Closed-form bounds for a 16-site piece of the square lattice in the Hubbard model

The sites, with one orbital each, lie on a square grid:

 1   2   3   4
 5   6   7   8   9  10  11
            12  13  14  15
                16

The 21 nearest-neighbour bonds are 1–2–3–4, 5–6–…–11, 12–13–14–15, 1–5, 2–6, 3–7, 4–8, 8–12, 9–13, 10–14, 11–15 and 13–16. The Hamiltonian is H = −t Σ hᵢⱼ + U Σ nᵢ↑nᵢ↓, where hᵢⱼ = Σσ (c†ᵢσ cⱼσ + h.c.) hops along a bond. Here t = 1 and U = 4, so energies are in units of t.

We bracket E₀, the lowest energy of this finite lattice model with 16 electrons, from the bond graph and its spectrum. Working figures are rounded, while bounds come from interval arithmetic.

Bounds are rounded outwards (lower ones down, upper ones up), and working figures to the nearest. Gaps and percentages come from the printed bounds, and a percentage after “at least” is rounded down.

The graph is bipartite, with the nine sites 2, 4, 5, 7, 9, 11, 12, 14 and 16 on one sublattice and seven on the other, so by Lieb's theorem the ground state has spin 1. Its adjacency matrix A has two zero eigenvalues, and the others are ±x, where y = x² solves y⁷ − 21y⁶ + 159y⁵ − 536y⁴ + 825y³ − 549y² + 151y − 14 = 0. So x = 2.868, 2.508, 1.842, 1.386, 0.806, 0.568 and 0.445. Dropping the repulsion gives E₀ ≥ −2Σx ≥ −20.847.

Langer and Mattis's bound splits H − 16 by spin, into two copies of Tσ + Σsᵢ(nᵢσ − ½), where Tσ is one spin's hopping and sᵢ = 2nᵢ,−σ − 1 = ±1 is conserved. With s the diagonal matrix of those signs, each is at least −½tr√(A² + 1 − (As + sA)). Changing sign on one sublattice reverses only the last term, so by concavity it can be dropped:
E₀ ≥ 16 − tr√(A² + 1) ≈ 16 − 2(3.037 + 2.700 + 2.096 + 1.709 + 1.284 + 1.150 + 1.095) − 2×1 = −12.142, and the certified bound is E₀ ≥ −12.143.

Counting closed walks avoids the eigenvalues. From tr A² = 42, Jensen's inequality gives E₀ ≥ 16 − 16√(21/8 + 1) ≥ −14.464. The graph has 21 bonds, 39 two-bond paths, 69 three-bond paths, 15 three-armed stars, six 4-cycles, 22 tailed 4-cycles and four 6-cycles, so tr A⁴ = 2×21 + 4×39 + 8×6 = 246 and tr A⁶ = 2×21 + 12×39 + 6×69 + 12×15 + 48×6 + 12×22 + 12×4 = 1704. The Gauss rule with these moments of y = x² has nodes at the roots of 181y² − 1411y + 921, 0.7191 and 7.0765, with weights 11.2033 and 4.7967. It can only overestimate √(y + 1), whose fourth derivative is negative, so E₀ ≥ −12.321, which recovers 92% of the 2.321 that Jensen lost.

For upper bounds, let the two spins fill the negative levels of −A with opposite staggered potentials ±Δ. At Δ = 1.5, with ω = √(x² + Δ²), each eigenvalue ±x contributes −x²/ω to the hopping energy and Δ/ω to the total staggered moment.

x | eigenvalues | ω | x²/ω | Δ/ω
2.868 | 2 | 3.237 | 2.541 | 0.463
2.508 | 2 | 2.922 | 2.153 | 0.513
1.842 | 2 | 2.375 | 1.429 | 0.632
1.386 | 2 | 2.042 | 0.941 | 0.735
0.806 | 2 | 1.703 | 0.381 | 0.881
0.568 | 2 | 1.604 | 0.201 | 0.935
0.445 | 2 | 1.565 | 0.127 | 0.958
0.000 | 2 | 1.500 | 0.000 | 1.000

The hopping energy is −15.546, and the moment per site is m = 0.7646. Each site's double occupancy is (1 − mᵢ²)/4, and uneven moments only lower the total, so this spin-density wave's repulsion is at most 16(1 − m²) ≈ 6.646, and E₀ ≤ −8.899. A self-consistent unrestricted determinant reaches −8.950, with |n↑ − n↓| = 0.89 (16), 0.82 (12), 0.81 (1, 4, 5, 11, 15), 0.75 (7, 9, 14), 0.74 (2, 6, 10), 0.73 (3) and 0.65 (8, 13) on the sites in brackets.

A product of singlets puts the two-electron ground state on 1–5, 3–4, 6–7, 8–12, 10–14, 11–15 and 13–16 (2 − √8 = −0.8284 each), and leaves one electron on each of sites 2 and 9. The other 14 bonds average to zero, so E₀ ≤ −5.798.

With the unrestricted determinant, −12.143 ≤ E₀ ≤ −8.950, a gap of 36% of that state's binding energy from separate sites. A matrix-product state of bond dimension 200 reaches −10.154, so at least 37% of that gap is on the upper side. Redoing the closed-form constructions at other U gives:

U | E₀ ≥ | ≤ spin-density wave | ≤ product of singlets | gap to the best of these
0.5 | −19.209 | −18.886 | −12.358 | 1.7%
1 | −17.784 | −16.959 | −10.930 | 4.9%
2 | −15.451 | −13.451 | −8.652 | 15%
8 | −8.282 | −5.004 | −3.304 | 66%
16 | −4.851 | −2.592 | −1.723 | 87%